Anticommuting sets for a compass model in a field on an open chain of three sites

Each site has a spin ½ with Pauli matrices X, Y, Z, and a string is a product of these. Enclose the lowest eigenvalue E₀ of
  (a) H = Z₁Z₂ + X₂X₃ − Y₁ − 2Y₂ − Y₃
  (b) H = 4X₁X₂ + 4Z₂Z₃ − Y₁ − Y₂ − Y₃
  (c) H = −Z₁Z₂ − X₂X₃ − Y₁ − Y₂ − Y₃

Bounds are rounded outwards (lower ones down, upper ones up). Percentages come from the rounded numbers as printed.

(a) Giving each term its own lowest eigenvalue, E₀ ≥ −6. These terms anticommute:
  Z₁Z₂ with X₂X₃, Y₁, Y₂
  X₂X₃ with Y₂, Y₃
A sum Σ aP of mutually anticommuting strings squares to Σ a², so it is at least −√(Σ a²). Splitting the terms into such groups,
  Z₁Z₂ − 2Y₂ + X₂X₃ ≥ −√(1 + 4 + 1) = −√6
  −Y₁ − Y₃ ≥ −2 (term by term)
and E₀ ≥ −2 − √6 ≥ −4.4495.

Putting a = ⟨P⟩ gives Σ⟨P⟩² ≤ 1 on any such set. These inequalities can be added with weights, even where the sets overlap. The weighted sets
  1 × {Z₁Z₂, Y₁}
  2 × {Z₁Z₂, X₂X₃, Y₂}
  1 × {X₂X₃, Y₃}
add up to 3⟨Z₁Z₂⟩² + 3⟨X₂X₃⟩² + ⟨Y₁⟩² + 2⟨Y₂⟩² + ⟨Y₃⟩² ≤ 4. By Cauchy–Schwarz, with each squared coupling divided by its coefficient in that sum,
  ⟨H⟩² ≤ 4·(1/3 + 1/3 + 1 + 4/2 + 1) = 56/3,
so E₀ ≥ −2√42/3 ≥ −4.3205.

For an upper bound, take the state (unnormalized, with Z = 1 on ↑):
  3|↑↑↑⟩ + 2i|↑↑↓⟩ + 3i|↑↓↑⟩ − 4|↑↓↓⟩ + 4i|↓↑↑⟩ − 3|↓↑↓⟩ − 2|↓↓↑⟩ − 3i|↓↓↓⟩ on sites 1, 2 and 3, with ⟨Y₁⟩ = ⟨Y₃⟩ = 18/19, ⟨Y₂⟩ = 17/19, ⟨Z₁Z₂⟩ = ⟨X₂X₃⟩ = −6/19
This gives ⟨H⟩ = −6/19 − 6/19 − 18/19 − 2·(17/19) − 18/19 = −82/19 ≤ −4.3157.

Hence −4.3205 ≤ E₀ ≤ −4.3157, a gap of 0.11% of the trial energy's depth below the spectrum's mean (at 0). Numerically (uncertified) E₀ ≈ −4.31662, so the lower bound has 81% of the slack. In the numerical ground state the sets have Σ⟨P⟩² ≈ 1.00, 1.00, 1.00. Equality in the bound would need, among other things, ⟨Y₂⟩ ≈ 0.93, where that state has 0.90.

(b) Term by term, E₀ ≥ −11. These terms anticommute:
  X₁X₂ with Z₂Z₃, Y₁, Y₂
  Z₂Z₃ with Y₂, Y₃
Grouping the terms,
  4X₁X₂ − Y₂ + 4Z₂Z₃ ≥ −√(16 + 1 + 16) = −√33
  −Y₁ − Y₃ ≥ −2 (term by term)
and E₀ ≥ −2 − √33 ≥ −7.7446.

The weighted sets
  1 × {X₁X₂, Y₁}
  3 × {X₁X₂, Z₂Z₃, Y₂}
  1 × {Z₂Z₃, Y₃}
add up to 4⟨X₁X₂⟩² + 4⟨Z₂Z₃⟩² + ⟨Y₁⟩² + 3⟨Y₂⟩² + ⟨Y₃⟩² ≤ 5. By Cauchy–Schwarz,
  ⟨H⟩² ≤ 5·(16/4 + 16/4 + 1 + 1/3 + 1) = 155/3,
so E₀ ≥ −7.1880.

For an upper bound, take the state:
  |↑↑↑⟩ + 2i|↑↑↓⟩ + i|↑↓↑⟩ − |↓↑↓⟩ − 2|↓↓↑⟩ − i|↓↓↓⟩ on sites 1, 2 and 3, with ⟨Y₁⟩ = ⟨Y₃⟩ = 2/3, ⟨Y₂⟩ = 1/3, ⟨X₁X₂⟩ = ⟨Z₂Z₃⟩ = −2/3
This gives ⟨H⟩ = 4·(−2/3) + 4·(−2/3) − 2/3 − 1/3 − 2/3 = −7.

Hence −7.1880 ≤ E₀ ≤ −7, a gap of 2.7% of the trial energy's depth below the spectrum's mean (at 0). Numerically E₀ ≈ −7.0000, so the lower bound has all of the slack. In the ground state the sets have Σ⟨P⟩² ≈ 0.89, 1.00, 0.89. Equality in the bound would need, among other things, ⟨X₁X₂⟩ ≈ −0.70, ⟨Z₂Z₃⟩ ≈ −0.70 and ⟨Y₁⟩ ≈ 0.70, where that state has −0.67, −0.67 and 0.67.

(c) Term by term, E₀ ≥ −5. These terms anticommute:
  Z₁Z₂ with X₂X₃, Y₁, Y₂
  X₂X₃ with Y₂, Y₃
Grouping the terms,
  −Z₁Z₂ − Y₂ − X₂X₃ ≥ −√(1 + 1 + 1) = −√3
  −Y₁ − Y₃ ≥ −2 (term by term)
and E₀ ≥ −2 − √3 ≥ −3.7321.

The weighted sets
  1 × {Z₁Z₂, Y₁}
  1 × {Z₁Z₂, X₂X₃, Y₂}
  1 × {X₂X₃, Y₃}
add up to 2⟨Z₁Z₂⟩² + 2⟨X₂X₃⟩² + ⟨Y₁⟩² + ⟨Y₂⟩² + ⟨Y₃⟩² ≤ 3. By Cauchy–Schwarz,
  ⟨H⟩² ≤ 3·(1/2 + 1/2 + 1 + 1 + 1) = 12,
so E₀ ≥ −2√3 ≥ −3.4642.

For an upper bound, take the state:
  −2i|↑↑↑⟩ + 3|↑↑↓⟩ + 2|↑↓↑⟩ + i|↑↓↓⟩ + |↓↑↑⟩ + 2i|↓↑↓⟩ + 3i|↓↓↑⟩ − 2|↓↓↓⟩ on sites 1, 2 and 3, with ⟨Y₁⟩ = ⟨Y₃⟩ = 8/9, ⟨Y₂⟩ = 7/9, ⟨Z₁Z₂⟩ = ⟨X₂X₃⟩ = 4/9
This gives ⟨H⟩ = −4/9 − 4/9 − 8/9 − 7/9 − 8/9 = −31/9 ≤ −3.4444.

Hence −3.4642 ≤ E₀ ≤ −3.4444, a gap of 0.57% of the trial energy's depth below the spectrum's mean (at 0). Numerically E₀ ≈ −3.4495, so the lower bound has 74% of the slack. In the ground state the sets have Σ⟨P⟩² ≈ 0.99, 1.00, 0.99. Equality in the bound would need, among other things, ⟨Y₂⟩ ≈ 0.87, ⟨Z₁Z₂⟩ ≈ 0.43 and ⟨X₂X₃⟩ ≈ 0.43, where that state has 0.82, 0.41 and 0.41.